Cutting an acyclic C₁₃H₁₅ non-Kekulé triradical into fragments: lower bounds in the Hubbard model

The molecule is C₁₃H₁₅, with the SMILES [CH2]C=CC=C(C([CH2])=C)C([CH2])=CC=C. Its 13 carbons, numbered in that order, have one π orbital each, and the 12 bonds are 1–2–…–7, 9–10, 11–12–13, 5–9, 6–8 and 9–11. The Hamiltonian is H = −t Σ hᵢⱼ + U Σ nᵢ↑nᵢ↓, where hᵢⱼ = Σσ (c†ᵢσ cⱼσ + h.c.) hops along a bond. Here t = 1 and U = 8, so energies are in units of t.

We bound E₀, the lowest energy of this finite lattice model with 13 π electrons, using interacting pieces of at most six atoms.

Bounds are rounded outwards (lower ones down, upper ones up). Gaps and percentages come from the printed numbers.

From above, the best determinant found, with Sᶻ = 3/2, gives −2.945 and a matrix-product state of bond dimension 200 gives E₀ ≤ −3.866, with a hopping energy of −7.32. For a lower bound, put xᵢ = nᵢ − 1 and qᵢ = xᵢ²/2. Since Σxᵢ = 0, the on-site terms equal 8Σqᵢ. If H is cut into pieces, E₀ is at least the sum of their lowest eigenvalues, each taken over all electron numbers N and spins S (Anderson's bound).

Start with the bonds. Each term is shared equally among those of the 12 pieces that contain it. Like pieces share a row.

piece | how many | N, S | energy ≥
−h₁₂ + 8q₁ + 4q₂ | 2 | 2, 0 | −0.60556
−h₂₃ + 4(q₂ + q₃) | 3 | 2, 0 | −0.82843
−h₄₅ + 4q₄ + (8/3)q₅ | 2 | 2, 0 | −0.93675
−h₅₆ + (8/3)(q₅ + q₆) | 2 | 2, 0 | −1.07037
−h₆₇ + (8/3)q₆ + 8q₇ | 3 | 2, 0 | −0.66667

So E₀ ≥ −2×0.60556 − 3×0.82843 − 2×0.93675 − 2×1.07037 − 3×0.66667 = −9.71066. The pieces' ground states disagree: ⟨q₆⟩ is 0.050 in {6, 7} but 0.111 in {5, 6} (the symmetry-averaged trial state has 0.049). Moving a little of a term to the piece where it contributes the higher energy raises the sum.

The next table tunes the shares, then adds a free-electron piece that spans the whole graph (its minimum is −Σ|one-electron levels|), and then lets overlapping pieces trade terms Sᵢ·Sⱼ, xᵢxⱼ and longer hops that cancel in the sum. A piece that lies inside a larger one is dropped.

pieces | how many | atoms in each | equal | tuned | free piece | trades | gap/hopping energy | seconds
bonds | 12 | 2 | −9.711 | −9.384 | −8.996 | −8.996 | 70% | 2.2
stars (an atom and its neighbours) | 8 | 3–4 | −5.464 | −4.407 | −4.407 | −4.320 | 6.2% | 4.3
connected triples | 14 | 3 | −6.060 | −5.199 | −5.199 | −5.072 | 16% | 6.2
connected sets of four | 18 | 4 | −6.122 | −4.271 | −4.271 | −4.171 | 4.2% | 20
bonds with all their neighbours | 7 | 4–6 | −5.391 | −4.156 | −4.156 | −4.071 | 2.8% | 25

For the bonds with all their neighbours, the three steps remove 81%, 0% and 6% of the equal shares' gap.

Here is a whole certificate on the bonds with all their neighbours, with the shares from the column “tuned” rounded. A piece's slack is its mean in the trial state less its bound.

piece | copies | N, S | energy ≥ | slack
−h₁₂ − 0.9h₂₃ − 0.35h₃₄ + 8q₁ + 7.95q₂ + 5.6q₃ − 0.2q₄ | 1 | 4, 0 | −0.838 | 0.032
−0.1h₂₃ − 0.35h₃₄ − 0.25h₄₅ + 0.05q₂ + 2q₃ + 3.7q₄ + 0.15q₅ | 1 | 4, 0 | −0.253 | 0.037
−0.3h₃₄ − 0.4h₄₅ − 0.1(h₅₆ + h₅₉) + 0.4q₃ + 4.3q₄ + 2.3q₅ + 0.05(q₆ + q₉) | 1 | 5, 1/2 | −0.300 | 0.052
−0.2(h₄₅ + h₅₉) − 0.8h₅₆ − (h₆₇ + h₆₈) + 0.1q₄ + 3.35q₅ + 7.95q₆ + 8(q₇ + q₈) − 0.05q₉ | 1 | 5, 1/2 or 7, 1/2 | −1.054 | 0.055
−0.15h₄₅ − 0.1h₅₆ − 0.4h₅₉ − 0.45h₉,₁₀ − 0.25h₉,₁₁ + 0.1q₄ + 2.25q₅ + 3.75q₉ + 3.55q₁₀ + 0.25q₁₁ | 1 | 6, 0 | −0.448 | 0.049
−0.3h₅₉ − 0.55h₉,₁₀ − 0.5h₉,₁₁ − 0.15h₁₁,₁₂ − 0.05q₅ + 4.35q₉ + 4.45q₁₀ + 3.25q₁₁ + 0.15q₁₂ | 1 | 5, 1/2 | −0.498 | 0.039
−0.25h₉,₁₁ − 0.85h₁₁,₁₂ − h₁₂,₁₃ − 0.1q₉ + 4.5q₁₁ + 7.85q₁₂ + 8q₁₃ | 1 | 4, 0 | −0.778 | 0.038

So E₀ ≥ −0.838 − 0.253 − 0.300 − 1.054 − 0.448 − 0.498 − 0.778 = −4.169. The slacks add up to 0.302, which is this certificate's gap up to rounding, and 18% of that lies in the piece on {4, 5, 6, 7, 8, 9}. The best entry in the table of all the cuts gives −4.071 ≤ E₀ ≤ −3.866.